Zero-point energy of HZnF with the exact kinetic energy

In HZnF, let ρ₁ and ρ₂ be the vectors from the central Zn to H and F, in units of 1.5 and 1.758 Å, and θ the angle between them. Put uᵢ = 1/|ρᵢ|, zᵢ = 1 − uᵢ and d = cos θ + 1. With the commonest isotopes and the centre of mass removed, in cm⁻¹,

H = −7.434∇₁² − 0.2871∇₂² − (0.3423∇₁ + 0.2921∇₂)² + V₁ + V₂ + (7.434u₁² + 0.2871u₂²)(1860d + 270d²) + W,
V₁ = 136000z₁² − 19000z₁³ + 10000z₁⁶,
V₂ = 290000z₂² − 513000z₂³ + 50000000z₂⁶,
W = −6400z₁z₂.

The potential was fitted to B3LYP/def2-TZVPP gradients near equilibrium, except for the sixth powers, which were added to keep each Vᵢ above most of its quadratic term. The rounded numbers define H. Bound the lowest of its levels E₀ ≤ E₁ ≤ … with zero angular momentum. All claims are about this model, not about experiment.

Bounds, including any figure marked "at least", are rounded outwards (lower ones down, upper ones up), and the coefficients of inequalities in the safe direction. Gaps and percentages come from the printed bounds.

Three steps lead to a solvable operator below H. The term with the sum of gradients is the central Zn atom's kinetic energy, which is nonnegative and is dropped. By Sturm's theorem V₁ ≥ 124000z₁² and V₂ ≥ 237000z₂². And completing squares, −6400z₁z₂ ≥ −1210z₁² − 8470z₂².

At zero angular momentum ψ depends only on the lengths ρᵢ and on c = cos θ, and on ρ₁ρ₂ψ each −∇ᵢ² acts as −∂²/∂ρᵢ² + uᵢ²L², with L² = −∂_c(1 − c²)∂_c. What is left therefore separates, since both bonds see the same angular operator L² + 1860d + 270d². Its lowest levels λ are at least 60.63 and 182.46, as found in Legendre polynomials with the potential among high degrees replaced by its minimum.

Each bond is then a Kratzer problem k(−∂²/∂ρ² + λu²) + Dz², with levels D(1 − g/n²) for g = D/k and n = v + ½ + √(g + λ + ¼), v = 0, 1, …. For Zn–H, k = 7.434 and D = 124000 − 1210 = 122790, so g ≈ 16517.4 and the lowest has n − √g ≈ 0.736633 and an energy of at least 1395.57. For Zn–F, k = 0.2871 and D = 237000 − 8470 = 228530, so g ≈ 795994 and the lowest has n − √g ≈ 0.534118 and an energy of at least 273.37. Adding the two bonds' energies at the same λ, for quanta (v₁, v₂, angular), gives E₀ ≥ 1668.94 from (0, 0, 0), E₁ ≥ 2179.46 from (0, 1, 0), E₂ ≥ 2586.03 from (0, 0, 1) and E₃ ≥ 2688.26 from (0, 2, 0) (300 ms).

That bound on E₀ is 139.8 under the best upper bound below, or 7.7% of E₀. In the best trial state below (uncertified), the central atom's kinetic energy accounts for 56.2 of it, the lowered stretching curves for 72.2 and the cross terms for 9.4; the other 2 is gained by relaxing the state.

Now take ρ₁^134.6 exp(−134ρ₁) ρ₂^883.4 exp(−882ρ₂) (1 − cos θ)^60 times a polynomial in ρ₁, ρ₂ and cos θ. All integrals are rational multiples of its norm (3.4 s). The Ritz energy ε is an upper bound, and with E₁ ≥ 2179.46 and the variance σ², Temple's lower bound is ε − σ²/(2179.46 − ε), provided that the denominator is positive.

degree | functions | ε | σ² | Temple's bound | gap/E₀
0 | 1 | 1809.3 | 1182 | 1806.0 | 0.18%
2 | 10 | 1808.9 | 389.2 | 1807.8 | 0.061%
4 | 35 | 1808.7364 | 1.178 | 1808.7331 | 0.00018%
6 | 84 | 1808.73613 | 0.009998 | 1808.73609 | 2.2×10⁻⁶%
8 | 165 | 1808.73613 | 5.420×10⁻⁵ | 1808.73612 | 5.5×10⁻⁷%

So 1808.73612 ≤ E₀ ≤ 1808.73613 for HZnF. The harmonic frequencies of this H are 2027.9, 655.6, 483.0 and 483.0, and half their sum, 1824.75, is too high by at least 16. The best state has ⟨z₁⟩ = 0.0116, ⟨z₂⟩ = 0.00285 and ⟨d⟩ = 0.017, uncertified.

Gaps and ratios use the printed bounds unless stated. Intermediate decimals and uncertified values are each rounded from full precision, but the half sum and the gain from relaxing use the printed ones. The final lower bound is the row of degree 8.